Bosons at fillings 1/2, 3/2 and 30 of the lowest Landau level, with V₀ = 1, V₂ = 0.5, V₄ = 0.2 and V₆ = 0.1

Spinless bosons on the infinite plane are confined to the lowest Landau level, with ν particles per flux quantum. A pair with relative angular momentum m costs Vₘ, with V₀ = 1, V₂ = 0.5, V₄ = 0.2 and V₆ = 0.1, and all others zero. We bound e, the least energy per particle, in this projected model.

Bounds are rounded outwards: lower ones down, and upper ones (the trial states' energies) up. Gaps and percentages come from the printed numbers.

The guiding centres Rⱼ have a structure factor s = ⟨|Σⱼ exp(ik·Rⱼ)|²⟩/N ≥ 0, averaged over angles and without the mean density's peak. Write x = k² and [f] = ∫s f exp(−x/2) dx. A particle has on average aₘ = 2ν − 2(−1)ᵐ + [Lₘ] ≥ 0 partners of relative angular momentum m, with Laguerre's Lₘ(x). The statistics make aₘ = 0 for odd m. With U = L₀ + 0.5L₂ + 0.2L₄ + 0.1L₆ = 9/5 − (12/5)x + (8/5)x² − (7/15)x³ + (17/240)x⁴ − (1/200)x⁵ + (1/7200)x⁶, e = ½ΣVₘaₘ = 1.8ν − 1.8 + [U]/2. Since s ≥ 0, any W ≤ U has [W] ≤ [U]. A certificate is a W whose moment the constraints bound from below. Interval arithmetic proves each inequality for all x > 0.

ν = 1/2.
W = −0.63L₁ + 0.04L₂ − 0.29L₃ − 0.1L₅ + 0.04L₆ = −0.94 + 1.68x − 1.23x²/2 + 0.49x³/6 + 0.1x⁴/24 − 0.14x⁵/120 + 0.04x⁶/720 ≤ U

x | 0.5 | 1 | 1.9 | 4 | 6.3 | 10 | 15.2
U | 0.946 | 0.599 | 0.621 | 1.516 | 4.141 | 18.36 | 133
W | −0.243 | 0.210 | 0.620 | 1.266 | 4.114 | 16.58 | 130

So [W] = 2.2 + 1.88ν + 0.04a₂ + 0.04a₆, and e ≥ −0.9 + 1.57 = 0.67.

ν = 3/2.
W = −0.64L₁ − 0.25L₃ − 0.12L₅ + 0.01L₆ = −1 + 1.93x − 1.8x²/2 + 1.25x³/6 − 0.45x⁴/24 + 0.06x⁵/120 + 0.01x⁶/720 ≤ U

x | 0.5 | 1 | 1.9 | 5.1 | 7 | 10 | 14.9
U | 0.946 | 0.599 | 0.621 | 2.385 | 5.709 | 18.36 | 117
W | −0.235 | 0.220 | 0.616 | 2.354 | 4.887 | 13.02 | 112

So [W] = 2.04 + 2ν + 0.01a₆, and e ≥ 0.9 + 2.52 = 3.42.

ν = 30.
W = −0.64L₁ − 0.26L₃ − 0.12L₅ = −1.02 + 2.02x − 1.98x²/2 + 1.46x³/6 − 0.6x⁴/24 + 0.12x⁵/120 ≤ U

x | 0.5 | 1 | 1.9 | 5 | 7 | 10 | 14.6
U | 0.946 | 0.599 | 0.621 | 2.283 | 5.709 | 18.36 | 102
W | −0.229 | 0.229 | 0.612 | 2.247 | 4.855 | 13.51 | 102

So [W] = 2.04 + 2.04ν, and e ≥ 52.2 + 31.62 = 83.82.

From above, a condensate with one vortex in each cell of area 2π has e = νΣU(G²) exp(−G²/2), over all reciprocal vectors. The triangular lattice's first shells, of six each, have G² = 4π/√3 times 1, 3 and 4, where U = 6.395, 2135 and 20160. The table sums all shells, unrounded, and its rectangular lattice is the best of 93 shapes tried. Laughlin's 1/p state has aₘ = 0 for m < p, so its energy is at most the largest that the constraints then allow.

State | ν = 1/2 | ν = 3/2 | ν = 30
triangular vortex lattice | 1.57 | 4.69 | 93.63
square vortex lattice | 1.50 | 4.48 | 89.44
rectangular vortex lattice, sides 1 : √3.25 | 1.48 | 4.44 | 88.66
Laughlin fluid | 1.53 (1/2) | – | –
domains of Laughlin's 1/2 and a vortex lattice | – | 4.93 (lattice at ν = 7/4) | –

Optimized lower bounds follow, first from the pair constraints up to a given m, and last with one group of them left out.

Constraints | ν = 1/2 | ν = 3/2 | ν = 30 | Time
m ≤ 6 | 0.68 | 3.47 | 84.09 | 0.04 s
m ≤ 7 | 0.68 | 3.47 | 84.09 | 0.04 s
m ≤ 11 | 0.78 | 3.67 | 86.31 | 0.07 s
m ≤ 15 | 0.78 | 3.67 | 86.36 | 0.06 s
m ≤ 19 | 0.78 | 3.67 | 86.37 | 0.1 s
m ≤ 19 without the statistics' zeros | 0 | 0.89 | 52.19 | –
m ≤ 19 without aₘ ≥ 0 | 0.74 | 3.64 | 86.22 | –

With gaps relative to the best trial energy:
At ν = 1/2, 0.78 ≤ e ≤ 1.48 (47%).
At ν = 3/2, 3.67 ≤ e ≤ 4.44 (17%).
At ν = 30, 86.37 ≤ e ≤ 88.66 (2.6%).

The first amplitudes at the relaxations' optima are uncertified, and 0 means under 0.0005.

m | 0 | 2 | 4 | 6
ν = 1/2: aₘ with pair constraints | 0.95 | 0 | 3.12 | 0
in the best trial state | 1.36 | 1.66 | 3.63 | 0.35
ν = 3/2: aₘ with pair constraints | 3.86 | 3.47 | 8.79 | 0
in the best trial state | 4.08 | 4.99 | 10.90 | 1.06
ν = 30: aₘ with pair constraints | 82.32 | 113.42 | 168.62 | 0
in the best trial state | 81.68 | 99.82 | 218.02 | 21.11